Bounds on the strength of the ²B₁u → ²B₂g line of the As²⁺ ion

As²⁺ is a free ion. Ĥ is the Coulomb Hamiltonian of 3 electrons in all 22 aug-cc-pVDZ orbitals outside a frozen core of 28 electrons, where Hartree–Fock (ROHF) fills 4s² 4p¹. Its rounded integrals define a finite-basis problem, not the continuum one. Energies are in mEh, with totals counted from E(ROHF) = −2233.155 Eh. The spin-averaged Fock levels are 4s −1360, 4p −788/−637, 5s −303, 5p −229/−226, 4d −225/−218/−215, 6p 109/115, 6s 115 and 5d 285/296/300. Percentages are uncertified weights of vectors in excitations i → a of the ROHF determinant (only the largest are listed).

ψ₀ is the lowest of 461 ²B₁u states and ψ₁ the lowest of 424 ²B₂g states (in D₂h), ω above it. In the full point group, either may be one component of a degenerate level. Bound T = |⟨ψ₁|Σx|ψ₀⟩|, with the sum over electrons, in bohr, and this component's oscillator strength f = ⅔ωT² (ω in Eh), given sharp floors under the next level of each symmetry. The trial pairs φ₀, φ₁ start from the determinant with ROHF's occupations and its best combination of single excitations (rank 0/1), and are improved by the Ritz method in their Krylov spaces. Bounds are rounded outwards. Widths are taken from the printed bounds; other table entries, intermediate steps and diagnostics use unrounded values.

As exceptions, the bounds on f, the wavelength and the rate come from the printed ones on T and ω. The sines s₀ and s₁ and the margin e are rounded up, and the percentage after “at least” down.

ψ₁ is 79% 4s → 4p and 15% 4p → 4d. The second levels, rounded down and proved by untimed Cholesky factorizations, are β = 537 for ²B₁u (87% 4p → 5p) and 457 for ²B₂g (93% 4s → 4p). Filling the highest eigenvalues of x in these orbitals, 3.87 and 2.46, with 3 electrons gives ‖Σx‖ ≤ 10.2.

A trial state with mean energy E and spread σ is within an angle tan θ ≤ σ/(β − E) of its target; call the resulting sines s₀ and s₁. Let t = |⟨φ₁|Σx|φ₀⟩|, and let Δ_j = √(‖Σx φ_j‖² − t²) be the size of whatever else the operator makes of φ_j. Splitting each ψ along and across its φ, Cauchy–Schwarz puts T within e = s₁Δ₀ + s₀Δ₁ + s₀s₁‖Σx‖ of t cos θ₀ cos θ₁.

At Krylov 4, tan θ₀ ≤ 15.67/(537 + 53.913) and tan θ₁ ≤ 7.124/(457 − 305.811), so s₀ = 0.0266 and s₁ = 0.0471. There t = 0.2511, Δ₀ = 1.66 (57% 4s → 4p and 33% 4p → 4d) and Δ₁ = 1.64 (51% 4s → 4d and 16% 4s² → 4p²). So e = 0.0471×1.66 + 0.0266×1.64 + 0.0266×0.0471×10.2 ≈ 0.135, and T lies between 0.9985×0.2511 − e and 0.2511 + e, in [0.11, 0.39]. Temple's corrections σ²/(β − E) are 0.416 and 0.336, which put ω in [359.38, 360.15] about E₁ − E₀ = 359.724.
trial pair | dimensions | ms | t | Δ₀ | Δ₁ | s₀ | s₁ | T | ω | f
rank 0/1 | 1/8 | 0.2 | 0.3068 | 1.89 | 1.73 | 0.441 | 0.845 | [0, 6.5] | [31, 464] | [0, 14]
Krylov 2 | 2/2 | 0.5 | 0.2780 | 1.74 | 1.65 | 0.185 | 0.398 | [0, 2.1] | [326, 375] | [0, 1.2]
Krylov 4 | 4/4 | 0.7 | 0.2511 | 1.66 | 1.64 | 0.0266 | 0.0471 | [0.11, 0.39] | [359.38, 360.15] | [0.002, 0.037]
Krylov 6 | 6/6 | 1 | 0.2452 | 1.66 | 1.64 | 0.00431 | 0.0112 | [0.219, 0.272] | [359.810, 359.841] | [0.0115, 0.0178]
Krylov 8 | 8/8 | 2 | 0.2400 | 1.66 | 1.64 | 0.000511 | 0.00702 | [0.227, 0.253] | [359.821, 359.829] | [0.0123, 0.0154]
Krylov 12 | 12/12 | 2 | 0.2355 | 1.66 | 1.64 | 1.90×10⁻⁵ | 0.000718 | [0.2342, 0.2368] | [359.826, 359.827] | [0.01315, 0.01346]
Krylov 16 | 16/16 | 3 | 0.2355 | 1.66 | 1.64 | 4.73×10⁻⁷ | 0.000223 | [0.23508, 0.23583] | [359.826, 359.827] | [0.013256, 0.013342]

At Krylov 12, 97% of e comes from the upper state's angle alone; the upper state is 151 below its β, and the lower one 591. At Krylov 16, where one trial state is all but exact, T's interval, of first order in the errors, is 0.32% of its middle wide, while ω's, of second order, is 0.00028%. So in this model the line lies at 126.6 to 126.7 nm, and the rate of emission from ψ₁ into ψ₀ alone, 4ω³T²/3c³, is between 5.51×10⁷ and 5.56×10⁷ per second. The starting pair gives f = 0.0210, at least 57% too high.